Choosing moments to bound the energy of 1,4-naphthoquinodimethane in the extended Hubbard model

The molecule is C₁₂H₁₀, with the SMILES C=C1C=CC(=C)C2=CC=CC=C12. Its 12 carbons, numbered in that order, have one π orbital each, and the 13 bonds are 1–2–3–4–5–6, 7–8–9–10–11–12, 2–12, 5–7 and 7–12. The Hamiltonian is H = −t Σ hᵢⱼ + U Σ nᵢ↑nᵢ↓ + V Σ (nᵢ − 1)(nⱼ − 1), where hᵢⱼ = Σσ (c†ᵢσ cⱼσ + h.c.) hops along a bond. Here t = 1, U = 3 and V = 1 on the bonds, so energies are in units of t.

E₀ is the lowest energy of this finite lattice model with 12 π electrons. Which of nine families of constraints raise a lower bound on it most cheaply?

Bounds are rounded outwards (lower ones down, upper ones up), and in the table of candidates, shares between 1.5% and 2% are rounded down. Unless stated otherwise, gaps and percentages come from the printed numbers.

The Hückel levels are ±2.393, ±1.698, ±1.587, ±1, ±0.863 and ±0.359, so 12 free electrons close a shell below a gap of 0.718, at a total of −15.80. With the interaction, the best determinant found, which breaks spin symmetry with |n↑ − n↓| up to 0.67, gives E₀ ≤ −9.539, and a Lanczos vector of spin 0 over 853,776 determinants gives E₀ ≤ −10.507. Their difference, 0.968, serves as the correlation energy.

A ground state makes the matrix ⟨A†B⟩ positive semidefinite for A, B in any list of operators, and has ⟨A†(Σnᵢ − 12)⟩ = 0, so the least ⟨H⟩ under these conditions is a lower bound. The first list has 1, cᵢσ, nᵢ, nᵢ↑nᵢ↓, cᵢ↑cᵢ↓, the spins Sᵢ and their adjoints. Averaging over spin rotations, particle–hole conjugation and the symmetry (1↔6, 2↔5, 3↔4, 7↔12, 8↔11, 9↔10) leaves 171 unknown moments, and the bound is −15.800, which up to rounding is no better than dropping the interaction. No state has the optimal moments found. They make atom 2 empty, single and double with probabilities p₀ = 0.000, p₁ = 1.000 and p₂ = 0.000, for which Cauchy–Schwarz limits √(⟨h₁₂⟩² + ⟨h₂₃⟩² + ⟨h₂,₁₂⟩²) to √(8p₁)(√p₀ + √p₂) = 0.00, yet they have √(1.579² + 0.909² + 0.786²) = 1.98.

At atom 2 the equations of motion are
  [c₂↑, H] = −c₁↑ − c₃↑ − c₁₂↑ + 3n₂↓c₂↑ + φc₂↑,
  [n₂↓c₂↑, H] = 3n₂↓c₂↑ + φn₂↓c₂↑ − (n₂↓c₁↑ − S⁻₂c₁↓ + c†₁↓c₂↑c₂↓) − (n₂↓c₃↑ − S⁻₂c₃↓ + c†₃↓c₂↑c₂↓) − (n₂↓c₁₂↑ − S⁻₂c₁₂↓ + c†₁₂↓c₂↑c₂↓),
where φ = (n₁ − 1) + (n₃ − 1) + (n₁₂ − 1) is the potential of the other atoms.
They suggest some of these nine candidates, each taken together with adjoints, spin-rotated images and i ↔ j:
- Hubbard operators: nᵢ↓cᵢ↑ on the 12 atoms
- spin-flip hops: c†ᵢ↑cⱼ↓ on the 13 bonds
- singlet pairs: cᵢ↑cⱼ↓ − cᵢ↓cⱼ↑ on the 13 bonds
- spin-dressed electrons: Sᶻᵢcⱼ↑ + S⁻ᵢcⱼ↓ on the 13 bonds
- charge-dressed electrons: nᵢcⱼ↑ on the 13 bonds
- spin-3/2 operators: S⁺ᵢcⱼ↓ on the 13 bonds
- distant spin dressings: Sᶻᵢcₖ↑ + S⁻ᵢcₖ↓ on the 18 pairs i, k two bonds apart
- two-site density matrices: ρ ⪰ 0 on the 13 bonds
- stationarity conditions: ⟨[H, A†B]⟩ = 0, true of any eigenstate, for A and B of the form cᵢ↑ or nᵢ↓cᵢ↑

Each round tries every candidate left. The table gives the share of the remaining gap that it closes, and in brackets the moments that it adds. Of those that close at least 2% and a third of the round's largest share, the best per added moment is kept. A row ends when its family is kept. Nothing tried in round 6 reaches 2%, so we stop there. Figures for sets whose bounds aren't printed use unrounded values.

candidate | round 1 | round 2 | round 3 | round 4 | round 5 | round 6
Hubbard operators | 38% (51) | 32% (43)
spin-flip hops | 1% (86) | 5% (86) | 0% (86) | 0% (86) | 0.1% (77) | <0.1% (77)
singlet pairs | 19% (43) | 7% (43) | 0% (43) | 0% (43) | 0% (34) | 0% (34)
spin-dressed electrons | 0% (147) | 18% (139) | 36% (204) | 35% (324)
charge-dressed electrons | 43% (147) | 34% (139) | 77% (204)
spin-3/2 operators | 0% (100) | 1.5% (92) | 0% (92) | 0% (92) | 1% (65) | 0% (31)
distant spin dressings | 0% (240) | 3% (240) | 1% (330) | 20% (522) | 14% (678)
two-site density matrices | 15% (8)
stationarity conditions | 0% (66) | 0% (66) | 0% (66) | 1.5% (47) | 3% (47) | 1.9% (47)

round | added | moments | largest block | seconds for the kept set | E₀ ≥ | gap/correlation energy
1 | two-site density matrices | 179 | 7 | 0.3 | −15.026 | 467%
2 | Hubbard operators | 222 | 12 | 0.2 | −13.590 | 318%
3 | charge-dressed electrons | 426 | 25 | 0.4 | −11.217 | 73%
4 | spin-dressed electrons | 750 | 38 | 1.1 | −10.971 | 48%
5 | distant spin dressings | 1428 | 56 | 3.7 | −10.905 | 41%

The spin-dressed electrons work together with the two-site density matrices: they raise the bound by under 0.001 in round 1, but by 0.822 in round 2. Once the charge-dressed electrons are in, the gain from spin-dressed electrons falls from 1.105 to 0.246. Leaving one family out of the final set multiplies its gap by 1.00 (two-site density matrices), 3.9 (Hubbard operators), 4.8 (charge-dressed electrons), 1.43 (spin-dressed electrons) and 1.17 (distant spin dressings).

Here are some uncertified moments of the optima found, beside the symmetry-averaged trial state's. Spin correlations are left out where the energy needn't fix them yet.

moment | round 1 | round 2 | round 5 | trial state
⟨n₁↑n₁↓⟩ | 0.065 | 0.149 | 0.117 | 0.131
⟨n₂↑n₂↓⟩ | 0.065 | 0.206 | 0.190 | 0.186
⟨n₃↑n₃↓⟩ | 0.065 | 0.206 | 0.170 | 0.169
⟨n₇↑n₇↓⟩ | 0.064 | 0.206 | 0.200 | 0.199
⟨n₈↑n₈↓⟩ | 0.063 | 0.206 | 0.178 | 0.184
⟨h₁₂⟩ | 1.343 | 1.487 | 1.367 | 1.463
⟨h₂₃⟩ | 1.196 | 0.940 | 0.871 | 0.821
⟨h₂,₁₂⟩ | 0.827 | 0.806 | 0.771 | 0.709
⟨h₃₄⟩ | 1.343 | 1.564 | 1.472 | 1.512
⟨h₇₈⟩ | 1.253 | 1.209 | 1.147 | 1.165
⟨S₁·S₂⟩ | – | – | −0.331 | −0.368
⟨S₂·S₃⟩ | – | – | −0.127 | −0.117
⟨S₂·S₁₂⟩ | – | – | −0.091 | −0.078
⟨S₃·S₄⟩ | – | – | −0.356 | −0.374

The mean occupations per one-electron orbital, each rounded on its own, are:

level | round 1 | round 2 | round 5 | trial state
−2.393 | 1.999 | 1.996 | 1.965 | 1.966
−1.698 | 1.998 | 1.994 | 1.950 | 1.949
−1.587 | 1.978 | 1.990 | 1.933 | 1.931
−1.000 | 1.995 | 1.981 | 1.893 | 1.918
−0.863 | 1.988 | 1.974 | 1.867 | 1.901
−0.359 | 1.974 | 1.846 | 1.679 | 1.762
0.359 | 0.026 | 0.154 | 0.320 | 0.238
0.863 | 0.012 | 0.026 | 0.133 | 0.099
1.000 | 0.005 | 0.019 | 0.107 | 0.082
1.587 | 0.022 | 0.010 | 0.067 | 0.069
1.698 | 0.002 | 0.006 | 0.050 | 0.051
2.393 | 0.001 | 0.004 | 0.035 | 0.034

With the multipliers checked in interval arithmetic, the families kept give −10.905 ≤ E₀ ≤ −10.507. For other values of V, here is the bracket with the first list and Hubbard operators, and the share of it that one more family closes.

V | 0 | 0.375 | 0.75 | 1.5 | 3
E₀ ≤ | −8.832 | −9.381 | −10.017 | −11.760 | −24.313
E₀ ≥ | −9.688 | −10.967 | −12.532 | −16.860 | −29.782
spin-flip hops | 0% | 0% | 0% | 0% | 0%
singlet pairs | 0% | 0% | 0% | 0% | 0%
spin-dressed electrons | 54% | 20% | 7% | 2% | 3%
charge-dressed electrons | 20% | 60% | 74% | 79% | 80%
spin-3/2 operators | 0% | 0% | 0% | 0% | 0%
distant spin dressings | 27% | 12% | 5% | 1% | 2%
two-site density matrices | 0% | 5% | 5% | 6% | 2%
stationarity conditions | 0% | 0% | 0% | 0% | 0%